Frustrating spins 1 on an 8-site fragment of the square lattice

All 8 sites have spin s = 1. H = Σ J Sᵢ·Sⱼ over 9 bonds:
J = 1 on 1–3, 2–3, 3–4, 5–6, 5–7
J = −1 on 4–6, 7–8
J = x on 3–5, 6–8
As x rises from 0, bound the first point x* at which the ground state's total spin changes.

Bounds are rounded outwards (lower ones down, upper ones up), and the intercepts and slopes of the states' lines are rounded up. Percentages come from the printed bounds.

Write H = A + xB. For x ≤ 0, Lieb–Mattis applies to the sublattices {1,2,4,6,7,8} and {3,5}, of spins 6×1 = 6 and 2×1 = 2, so S = 4. Let E be the lowest energy with S = 4, and F that of the other 8 sectors. Certified diagonalization (<0.1 s) gives, at x = 0:
S | multiplets | energy ≥ | slope ⟨B⟩ ≤
0 | 91 | −7.574 | −0.230
1 | 232 | −7.928 | −0.157
2 | 280 | −8.202 | 0.376
3 | 238 | −8.451 | 0.944
4 | 154 | −8.680 | 1.529
5 | 76 | −6.735 | 0.956
6 | 28 | −3.967 | 0.925
7 | 7 | −0.952 | 1.306
The one sector left out has energy ≥ 2.999.

Split B into solvable pieces:
  S₃·S₅ ≥ −1×(1 + 1) = −2
  S₆·S₈ ≥ −1×(1 + 1) = −2
So B ≥ −2 − 2 = −4. By Weyl, F ≥ −8.451 − 4x while E's state at x = 0 gives E ≤ −8.679 + 1.529x, so x* ≥ 0.228/5.529 ≥ 0.0412.

E and F are concave, so they lie above their chords and below their states' lines ⟨A⟩ + x⟨B⟩. The spin holds while one of E's lines is under F's chords, and has changed once one of F's lines is under E's chords. A coarse scan first finds the spin changed at x = 0.5, so start there.
x = 0.5: E ≥ −8.007 with line −8.553 + 1.096x, and F ≥ −8.35 (S = 1) with line −7.625 − 1.447x.
  −8.679 + 1.529x minus F's chord is −0.228 at 0 and 0.4355 at 0.5, so x* ≥ 0.5×0.228/0.6635 ≥ 0.17.
  −7.625 − 1.447x minus E's chord is 1.055 at 0 and −0.3415 at 0.5, so x* ≤ 0.5×1.055/1.3965 ≤ 0.38.
x = 0.3: E ≥ −8.25 with line −8.645 + 1.321x, and F ≥ −8.241 (S = 3) with line −8.363 + 0.409x.
  [0, 0.3] is safe: at worst, at 0.3, −8.248 < −8.241.
  −8.645 + 1.321x minus F's chord is −0.0077 at 0.3 and 0.3655 at 0.5, so x* ≥ 0.3 + 0.2×0.0077/0.3732 ≥ 0.3041.
  −8.363 + 0.409x minus E's chord is 0.0097 at 0.3 and −0.1515 at 0.5, so x* ≤ 0.3 + 0.2×0.0097/0.1612 ≤ 0.3121.
x = 0.315: E ≥ −8.23 with line −8.6415 + 1.3067x, and F ≥ −8.2348 (S = 3) with line −8.3525 + 0.3741x.
  −8.6415 + 1.3067x minus F's chord is −0.00849 at 0.3 and 0.0049105 at 0.315, so x* ≥ 0.3 + 0.015×0.00849/0.0134005 ≥ 0.3095.
  −8.3525 + 0.3741x minus E's chord is 0.00973 at 0.3 and −0.0046585 at 0.315, so x* ≤ 0.3 + 0.015×0.00973/0.0143885 ≤ 0.3102.

So 0.3095 ≤ x* ≤ 0.3102. The width is 0.23% of the lower end, and Weyl's bound reached 13% of that end. To first order in x, S = 3 would cross at (−8.451 + 8.68)/(1.529 − 0.944) ≈ 0.391. Classical spins start to cant near 0.250. Further diagonalization finds a ground state with S = 3 at x = 0.311; S = 1 at x = 0.5 and 1; S = 2 at x = 1.5, 2, 3, 5 and 10.